Building a superpotential for a sum of two powers in four dimensions, one function at a time

In the continuum in four dimensions, H = −∇² + V(r) (ħ = 1, mass ½), with V(r) = r − 1/r^(3/2). Bound the lowest level E with ℓ = 0 and with ℓ = 2 by factorizing H. Errors are relative to the kinetic energy.

Bounds are rounded outwards (lower ones down, upper ones up). Errors come from the printed numbers, unless stated otherwise.

For ℓ = 0 and any φ(r), let A = d/dr − 3/(2r) + φ. On reduced radial functions H = A†A + L, where L = V + φ′ + 3φ/r − φ², so E ≥ inf L (Barta), as A†A ≥ 0. If the solution of Au = 0 has a finite norm and energy, it gives the upper bound ⟨L⟩. Maximizing inf L is a convex problem. Of 33 candidate terms, each step adds the one that does best and can be rounded and proved in interval arithmetic, with near ties going to the shorter formula. A few of the others, picked by rank, are compared with it, using unrounded and uncertified optima. The tables give each step's bounds, L at a few radii, and the time to round and prove the lower bound. Errors are measured from the middle of the node count's interval.

1. Alone, 1/√r leaves an error of 54%. Using 1/r^(3/4) instead would make it 1.4 times as large, and using 1/r instead would make it 1.8 times as large. With φ = 1/√r, L = 1.5/r^(3/2) − 1/r + r ≥ 1.49, tightest at r ≈ 1.1. Here u = r^(3/2) exp(−2√r).
2. Adding r/(25 + r²) removes 96% of the error. That gain would be 99% as large with r/√(25 + r²), 78% with 1/(0.5 + r) and under 1% with 1/r. With φ = 0.47/√r + 13.3r/(25 + r²), L = 0.175/r^(3/2) − 0.2209/r + r + 53.2/(25 + r²) − 12.502√r/(25 + r²) − 203.49r²/(25 + r²)² ≥ 2.206, tightest at r ≈ 0.69 and 2.1. Here u = r^(3/2) (25 + r²)^(−6.65) exp(−0.94√r).
3. Adding r e^(−0.04r²) removes 45% of the error. That gain would be 79% as large with r e^(−2r), 28% with e^(−r) and under 1% with 1/r. With φ = 0.48/√r + 31r/(25 + r²) − 0.71r e^(−0.04r²), L = 0.2/r^(3/2) − 0.2304/r + r − 2.84e^(−0.04r²) + 0.6816√r e^(−0.04r²) + 0.0568r²e^(−0.04r²) − 0.5041r²e^(−0.08r²) + 124/(25 + r²) − 29.76√r/(25 + r²) + 44.02r²e^(−0.04r²)/(25 + r²) − 1023r²/(25 + r²)² ≥ 2.218, tightest at r ≈ 0.81 and 2.2.
4. Adding r e^(−r²) removes 75% of the error. That gain would be 77% as large with r e^(−2r). With φ = 0.434/√r + 31r/(25 + r²) − 0.6938r e^(−0.04r²) + 0.0583r e^(−r²), φ′ = −0.217/r^(3/2) − 31(5 + r)(r − 5)/(25 + r²)² + 0.027752(2r² − 25)e^(−0.04r²) + 0.0583(1 − 2r²)e^(−r²) and L ≥ 2.2291, tightest at r ≈ 0.46, 1.1 and 2.4.

A validated node count gives 2.2327429 < E < 2.2327430, with a kinetic energy near 1.38.
step | lower | error | upper | error | L(0.3) | L(0.91) | L(1.5) | L(2.3) | L(4) | time
1 | 1.49 | 54% | 4.58 | 170% | 6.10 | 1.54 | 1.65 | 2.30 | 3.94 | 10 ms
2 | 2.206 | 1.9% | 2.2350 | 0.16% | 2.447 | 2.214 | 2.222 | 2.211 | 2.718 | 30 ms
3 | 2.218 | 1.1% | 2.23296 | 0.016% | 2.555 | 2.221 | 2.227 | 2.219 | 2.319 | 60 ms
4 | 2.2291 | 0.26% | 2.232760 | 0.0012% | 2.2499 | 2.2305 | 2.2317 | 2.2297 | 2.2884 | 0.1 s

Refitting without one term multiplies the final unrounded error by ∞ (1/√r), 6.9 (r/(25 + r²)), 4.0 (r e^(−0.04r²)) and 3.9 (r e^(−r²)). At step 4 the dual optimum (uncertified), the lowest-energy distribution that these terms can't rule out, puts probabilities 0.0681, 0.5335, 0.3965 and 0.0019 at r ≈ 0.4554, 1.144, 2.424 and 6.254. Its ⟨r⟩ ≈ 1.61 and ⟨V⟩ ≈ 0.852 compare with the true 1.62 and 0.853.

For ℓ = 2, L = V + φ′ + 7φ/r − φ².

1. Alone, 1/√r leaves an error of 31%. Using 1/r^(3/4) instead would make it 1.2 times as large, and using 1/r instead would make it 1.5 times as large. With φ = 2/√r, L = 12/r^(3/2) − 4/r + r ≥ 3.92, tightest at r ≈ 2.7. Here u = r^(7/2) exp(−4√r).
2. Adding r/(100 + r²) removes 99% of the error. That gain would be 99% as large with r e^(−0.01r²). With φ = 0.3/√r + 40.28r/(100 + r²), L = 0.95/r^(3/2) − 0.09/r + r + 322.24/(100 + r²) − 24.168√r/(100 + r²) − 1703.0384r²/(100 + r²)² ≥ 4.4308, tightest at r ≈ 2.0 and 3.7. Here u = r^(7/2) (100 + r²)^(−20.14) exp(−0.6√r).
3. Adding r e^(−0.25r²) removes 65% of the error. That gain would be 49% as large with r e^(−r). With φ = 0.18/√r + 42.05r/(100 + r²) + 0.0614r e^(−0.25r²), L = 0.17/r^(3/2) − 0.0324/r + r + 336.4/(100 + r²) − 15.138√r/(100 + r²) − 1852.3025r²/(100 + r²)² + 0.4912e^(−0.25r²) − 0.022104√r e^(−0.25r²) − 0.0307r²e^(−0.25r²) − 5.16374r²e^(−0.25r²)/(100 + r²) − 0.00376996r²e^(−0.5r²) ≥ 4.4357, tightest at r ≈ 2.3 and 4.0.

A validated node count gives 4.4383935 < E < 4.4383936, with a kinetic energy near 1.67.
step | lower | error | upper | error | L(1) | L(2.1) | L(2.9) | L(3.9) | L(5) | time
1 | 3.92 | 31% | 5.29 | 51% | 9.00 | 4.14 | 3.95 | 4.43 | 5.27 | 9 ms
2 | 4.4308 | 0.45% | 4.43860 | 0.012% | 4.644 | 4.4312 | 4.4355 | 4.4315 | 4.4877 | 30 ms
3 | 4.4357 | 0.16% | 4.438463 | 0.0042% | 4.4362 | 4.4362 | 4.4375 | 4.4359 | 4.4628 | 70 ms

At step 3 the dual optimum (uncertified), the lowest-energy distribution that these terms can't rule out, puts probabilities 0.013, 0.578 and 0.409 at r ≈ 0.995, 2.34 and 4.00. Its ⟨r⟩ ≈ 3.00 and ⟨V⟩ ≈ 2.78 compare with the true 3.00 and 2.77.

These factorizations alone put the excitation energy between 2.2029 and 2.2094.